Lattice gas on the square-kagome lattice, with V₁, V₂, V₃, V₅, ε_A and ε_B

The infinite square-kagome lattice has sites (−1,−1), (1,−1), (−1,1), (1,1) of type A and (3,0), (0,3) of type B, repeated with periods (6,0) and (0,6), with metric R² = x² + y². Each site has an occupation n = 0 or 1, and H = Σ V nᵢnⱼ, counting each pair once, with couplings labelled by symmetry class. A particle also costs ε_A on type A and ε_B on type B.

class | R² | example | pairs per site
1 | 4 | (−1,1) to (1,1), A–A | 2/3
2 | 5 | (1,1) to (3,0), A–B | 4/3
3 | 8 | (−1,−1) to (1,1), A–A | 1/3
5 | 17 | (1,1) to (−3,0), A–B | 4/3

Bound the least energy per site E₀ at each density θ from 0 to 1, for (V₁, V₂, V₃, V₅, ε_A, ε_B) = (6, 3, 1, 2, 0, 6), (20, 7, 8, 4, 0, 14), (5, 1, 1, 3, 3, 0) and (12, 1, 12, −7, 0, 7).

With spatial averages θ = ⟨n⟩ and P = ⟨nᵢnⱼ⟩, the energy per site is E = (2/3)V₁P₁ + (4/3)V₂P₂ + (1/3)V₃P₃ + (4/3)V₅P₅ + (2/3)ε_A θ_A + (1/3)ε_B θ_B. An inequality that holds in every state of a small cluster can be averaged over all the cluster's symmetry images. That makes it a linear constraint on these moments in any configuration, periodic or not. Below, a, b, c, … are the values on a cluster's sites, in order, and brackets give the classes of their pairs. Coexisting domains of two structures attain the chord between their points (θ, E). Kanamori's method proves a chord to be E₀ by writing E minus the chord as a sum of nonnegative terms. Overall θ = (2θ_A + θ_B)/3.

For (6, 3, 1, 2, 0, 6), E = 2θ_B + 4P₁ + 4P₂ + (1/3)P₃ + (8/3)P₅. A search of periodic cells suggests these structures, with moments (θ_A, θ_B, P₁, P₂, P₃, P₅):
I: the empty lattice; (0, 0, 0, 0, 0, 0); θ = 0, E = 0
II: particles only where x − y ≡ 1 mod 3 (6-site cell); (1/4, 0, 0, 0, 0, 0); θ = 1/6, E = 0
III: particles only where x + y ≡ 1, 2 mod 3 (6-site cell); (1/2, 0, 0, 0, 1/2, 0); θ = 1/3, E = 1/6
IV: particles only where x + y ≡ 0, 4 mod 6 (6-site cell); (3/4, 0, 1/2, 0, 1/2, 0); θ = 1/2, E = 13/6
V: particles on type A and vacancies on type B; (1, 0, 1, 0, 1, 0); θ = 2/3, E = 13/3
VI: the full lattice; (1, 1, 1, 1, 1, 1); θ = 1, E = 13

Chord I–II is exact, as E = 2θ_B + 4P₁ + 4P₂ + (1/3)P₃ + (8/3)P₅ ≥ 0.
On the square a (−1,−1), b (1,−1), c (−1,1), d (1,1) [types AAAA; ab, ac, bd, cd in class 1; ad, bc in 3], the integer N = a+b+c+d has ⟨N⟩ = 4θ_A and ⟨N²⟩ = 4θ_A + 8P₁ + 4P₃, so (N−1)(N−2) ≥ 0 gives L₁ = 1 − 4θ_A + 4P₁ + 2P₃ ≥ 0.
Chord II–III is exact, as E − (θ − 1/6) = (1/6)L₁ + (5/3)θ_B + (10/3)P₁ + 4P₂ + (8/3)P₅ ≥ 0.
On (−1,1), (1,1) [types AA; in class 1], L₂ = ⟨(1−a)(1−b)⟩ = 1 − 2θ_A + P₁ ≥ 0.
On the triangle a (1,−1), b (3,0), c (1,1) [types ABA; ac in 1; ab, bc in 2], (a+b+c−1)(a+b+c−2) ≥ 0 gives L₃ = 1 − 2θ_A − θ_B + P₁ + 2P₂ ≥ 0.
On the sites of L₁, N = a+b+c+d has ⟨N⟩ = 4θ_A and ⟨N²⟩ = 4θ_A + 8P₁ + 4P₃, so (N−2)(N−3) ≥ 0 gives L₄ = 3 − 8θ_A + 4P₁ + 2P₃ ≥ 0.
Chord III–IV is exact, as E − (12θ − 23/6) = (4/3)L₂ + 2L₃ + (1/6)L₄ + (8/3)P₅ ≥ 0.
On (−1,−1), (1,1) [types AA; in class 3], L₅ = ⟨(1−a)(1−b)⟩ = 1 − 2θ_A + P₃ ≥ 0.
On (1,−1), (−3,0), (1,1) [types ABA; ac in 1; ab, bc in 5], (a+b+c−1)(a+b+c−2) ≥ 0 gives L₆ = 1 − 2θ_A − θ_B + P₁ + 2P₅ ≥ 0.
Chord IV–V is exact, as E − (13θ − 13/3) = (2/3)L₂ + 2L₃ + (1/3)L₅ + (4/3)L₆ + θ_B ≥ 0.
On (−3,0), (1,1) [types BA; in class 5], L₇ = ⟨(1−a)(1−b)⟩ = 1 − θ_A − θ_B + P₅ ≥ 0.
On (3,0), (1,1) [types BA; in class 2], L₈ = ⟨(1−a)(1−b)⟩ = 1 − θ_A − θ_B + P₂ ≥ 0.
Chord V–VI is exact, as E − (26θ − 13) = 4L₂ + (1/3)L₅ + (8/3)L₇ + 4L₈ + 2(1 − θ_A) ≥ 0.

So at chemical potential μ the ground state has θ = 1/6 for 0 < μ < 1, θ = 1/3 for 1 < μ < 12, θ = 1/2 for 12 < μ < 13 and θ = 2/3 for 13 < μ < 26. A linear program at fixed θ also bounds E₀, starting from the range that the one-site moments leave each term alone (Fréchet's inequalities). The table gives its bound at the θ of II, III, IV and V as larger clusters are admitted, and the worst gap there, relative to the 17/9 by which V beats a random arrangement with the same θ, which has E = 56/9.

θ | 1/6 | 1/3 | 1/2 | 2/3 | gap
each term alone (Fréchet) | 0 | 0 | 1 | 13/3 | 62%
plus L on ≤ 3 sites | 0 | 0 | 13/6 | 13/3 | 8.8%
plus L on ≤ 4 sites | 0 | 1/6 | 13/6 | 13/3 | 0

For (20, 7, 8, 4, 0, 14), E = (14/3)θ_B + (40/3)P₁ + (28/3)P₂ + (8/3)P₃ + (16/3)P₅. The candidates are:
I: θ = 0, E = 0
II: θ = 1/6, E = 0
III: θ = 1/3, E = 4/3
VII: vacancies only where x + y ≡ 1, 2 mod 3 (6-site cell); (1/2, 1, 0, 1/2, 1/2, 1/2); θ = 2/3, E = 40/3
VIII: vacancies only where x + y ≡ 1 mod 3 (6-site cell); (3/4, 1, 1/2, 3/4, 1/2, 3/4); θ = 5/6, E = 71/3
VI: θ = 1, E = 106/3

Chord I–II is exact, as E = (14/3)θ_B + (40/3)P₁ + (28/3)P₂ + (8/3)P₃ + (16/3)P₅ ≥ 0.
Chord II–III is exact, as E − (8θ − 4/3) = (4/3)L₁ + 2θ_B + 8P₁ + (28/3)P₂ + (16/3)P₅ ≥ 0.
Chord III–VII is exact, as E − (36θ − 32/3) = (1/3)L₁ + (14/3)L₃ + L₄ + (8/3)L₆ + (2/3)P₁ ≥ 0.
Chord VII–VIII is exact, as E − (62θ − 28) = 8L₂ + (4/3)L₄ + (16/3)L₇ + (28/3)L₈ + (4/3)(1 − θ_B) ≥ 0.
Chord VIII–VI is exact, as E − (70θ − 104/3) = (40/3)L₂ + (8/3)L₅ + (16/3)L₇ + (28/3)L₈ + 4(1 − θ_B) ≥ 0.
So θ = 1/6 for 0 < μ < 8, θ = 1/3 for 8 < μ < 36, θ = 2/3 for 36 < μ < 62 and θ = 5/6 for 62 < μ < 70. At θ = 1/3 the linear program's bound, with Fréchet's inequalities always kept, drops from 4/3 to 7/6 without L₁. No other single L matters there.

For (5, 1, 1, 3, 3, 0), E = 2θ_A + (10/3)P₁ + (4/3)P₂ + (1/3)P₃ + 4P₅. The candidates are:
I: θ = 0, E = 0
IX: vacancies on type A and particles on type B; (0, 1, 0, 0, 0, 0); θ = 1/3, E = 0
X: particles only where x − y ≡ 2, 3 mod 6 (6-site cell); (1/4, 1, 0, 1/4, 0, 1/4); θ = 1/2, E = 11/6
VII: θ = 2/3, E = 23/6
VIII: θ = 5/6, E = 22/3
VI: θ = 1, E = 11

Chord I–IX is exact, as E = 2θ_A + (10/3)P₁ + (4/3)P₂ + (1/3)P₃ + 4P₅ ≥ 0.
Chord IX–X is exact, as E − (11θ − 11/3) = (2/3)L₃ + 2L₆ + (1 − θ_B) + (2/3)P₁ + (1/3)P₃ ≥ 0.
Chord X–VII is exact, as E − (12θ − 25/6) = (1/6)L₁ + (2/3)L₃ + 2L₆ + (4/3)(1 − θ_B) ≥ 0.
Chord VII–VIII is exact, as E − (21θ − 61/6) = (8/3)L₂ + (1/6)L₄ + 4L₇ + (4/3)L₈ + (5/3)(1 − θ_B) ≥ 0.
Chord VIII–VI is exact, as E − (22θ − 11) = (10/3)L₂ + (1/3)L₅ + 4L₇ + (4/3)L₈ + 2(1 − θ_B) ≥ 0.
So θ = 1/3 for 0 < μ < 11, θ = 1/2 for 11 < μ < 12, θ = 2/3 for 12 < μ < 21 and θ = 5/6 for 21 < μ < 22.

For (12, 1, 12, −7, 0, 7), E = (7/3)θ_B + 8P₁ + (4/3)P₂ + 4P₃ − (28/3)P₅. The candidates are:
I: θ = 0, E = 0
XI: particles only where x + y ≡ 2, 4, 9 mod 12 (12-site cell); (1/4, 1/2, 0, 0, 0, 1/4); θ = 1/3, E = −7/6
XII: vacancies only at (0,−3), (−1,1), (1,1), (−1,5), (1,5), with periods (6,6), (6,−6) (12-site cell); (1/2, 3/4, 1/4, 1/4, 0, 1/2); θ = 7/12, E = −7/12
VII: θ = 2/3, E = 1/3
VIII: θ = 5/6, E = 7/3
VI: θ = 1, E = 19/3

On the sites of L₇, L₉ = ⟨b(1−a)⟩ = θ_A − P₅ ≥ 0.
On a (1,−1), b (−3,0), c (−1,1), d (1,1) [types ABAA; ad, cd in 1; bc in 2; ac in 3; ab, bd in 5], N = a−b+c+d has ⟨N⟩ = 3θ_A − θ_B and ⟨N²⟩ = 3θ_A + θ_B + 4P₁ − 2P₂ + 2P₃ − 4P₅, so N(N−1) ≥ 0 gives L₁₀ = θ_B + 2P₁ − P₂ + P₃ − 2P₅ ≥ 0.
Chord I–XI is exact, as E + (7/2)θ = (7/3)L₉ + (7/2)L₁₀ + P₁ + (29/6)P₂ + (1/2)P₃ ≥ 0.
On (3,0), (−1,1), (1,1) [types BAA; bc in 1; ac in 2; ab in 5], (a−b+c)(a−b+c−1) ≥ 0 gives L₁₁ = θ_A − P₁ + P₂ − P₅ ≥ 0.
Chord XI–XII is exact, as E − ((7/3)θ − 35/18) = (35/18)L₃ + (25/18)L₉ + (7/2)L₁₀ + (17/18)L₁₁ + (1/2)P₃ ≥ 0.
Chord XII–VII is exact, as E − (11θ − 7) = (1/6)L₁ + (11/6)L₄ + (4/3)L₈ + (28/3)L₉ ≥ 0.
Chord VII–VIII is exact, as E − (12θ − 23/3) = 2L₄ + (4/3)L₈ + (28/3)L₉ + (1/3)(1 − θ_B) ≥ 0.
Chord VIII–VI is exact, as E − (24θ − 53/3) = 8L₂ + 4L₅ + (4/3)L₈ + (28/3)L₉ + (13/3)(1 − θ_B) ≥ 0.
So θ = 1/3 for −7/2 < μ < 7/3, θ = 7/12 for 7/3 < μ < 11, θ = 2/3 for 11 < μ < 12 and θ = 5/6 for 12 < μ < 24.

The searches whose results were kept took 0.4 s.